A Delsarte–Yudin test of the axes through an eigenspace embedding of the Clebsch graph as a ground state of 1/r² on ℝP⁴

N = 16 undirected axes in ℝ⁵ act as classical particles. Two at an angle θ have the distance r = sin θ. The energy E sums 1/r² over all 120 pairs, and E₀ is its minimum. The candidate is the axes through the vertices of the Clebsch graph, which is distance-regular with intersection array {5, 4; 1, 2}, projected on the eigenspace −3 of its adjacency matrix and normalized.

Bounds are rounded outwards (lower ones down, upper ones up). Unlike other decimals, differences from a bound (also as percentages) use its printed value.

A vertex has 5, 10 others at graph distances 1, 2. The eigenvalue equation for the inner products t_i at distance i reads 5t₁ = −3, 1 + 4t₂ = −3t₁, so they are −3/5, 1/5. Their squares sum to 16/5 over all vertices, which confirms the dimension 16/(16/5) = 5. For axes these inner products are squared.

With t = cos²θ, a pair has f(t) = 1/(1 − t). The zonal polynomials of ℝP⁴ are P₁ = (5t − 1)/4, P₂ = (21t² − 14t + 1)/8, P₃ = (429t³ − 495t² + 135t − 5)/64, … Decimals are calculated from unrounded values, and then rounded.
t | partners n | f | P₁ | P₂ | P₃
1/25 | 10 | 25/24 | −1/5 | 37/625 | −89/15625
9/25 | 5 | 25/16 | 1/5 | −103/625 | −131/15625
So E/N = ½ Σ n f = 875/96. The candidate's structure factors S_k = 1 + Σ n P_k are S₁ = 0, S₂ = 96/125, S₃ = 2816/3125, so it's a 1-design. Any configuration's S_k are sums of squares, and for h = Σ c_k P_k,
2E/N = 16c₀ − h(1) + Σ n (f − h) + Σ_(k≥1) c_k S_k.
A bound needs h ≤ f and c₁, c₂, … ≥ 0.

Interpolating f at its own 1/25, 1/25, 9/25, 9/25 gives Newton coefficients 25/24, 625/576, 15625/9216, 390625/147456, and h = 66625/48384 + (157375/76032) P₁ + (859375/628992) P₂ + (390625/988416) P₃. It proves E₀/N ≥ 8.411, and misses the candidate by (c₂S₂ + c₃S₃)/2 ≈ 0.70.

In an ideal 2-design, the 15 partners would have Σt = 11/5, Σt² = 13/35. Radau quadrature puts them at 0 and the root of 77t − 13, with weights 1.97, 13.03. The divided differences of f at 0, 13/77, 13/77 are
order 0: 1, 77/64, 77/64
order 1: 77/64, 5929/4096
order 2: 5929/4096
Newton's products expand as
t = 1/5 + (4/5) P₁
t(t − 13/77) = 4/77 + (92/231) P₁ + (8/21) P₂
So h = 6737/5120 + (23639/15360) P₁ + (847/1536) P₂. The slack f − h = (5929/4096)t(t − 13/77)²/(1 − t) is nonnegative on [0, 1). Hence E₀/N ≥ (16c₀ − h(1))/2 = (16 × 6737/5120 − 109/32)/2, and
8.823 ≤ E₀/N ≤ 9.115.

These bounds differ by 0.292, which is 14% of the 2.14 saved over random positions. Of the slack, 1.7% comes from t = 1/25, 25.6% from t = 9/25 and 72.7% from S₂. The candidate is not a ground state: numerical descent reaches a verified E/N ≤ 8.829, which is below the candidate's E/N by 0.286, or 98% of the gap. So 8.823 ≤ E₀/N ≤ 8.829.

Lower degrees give 8.78 (degree 1, contacts at 0.147).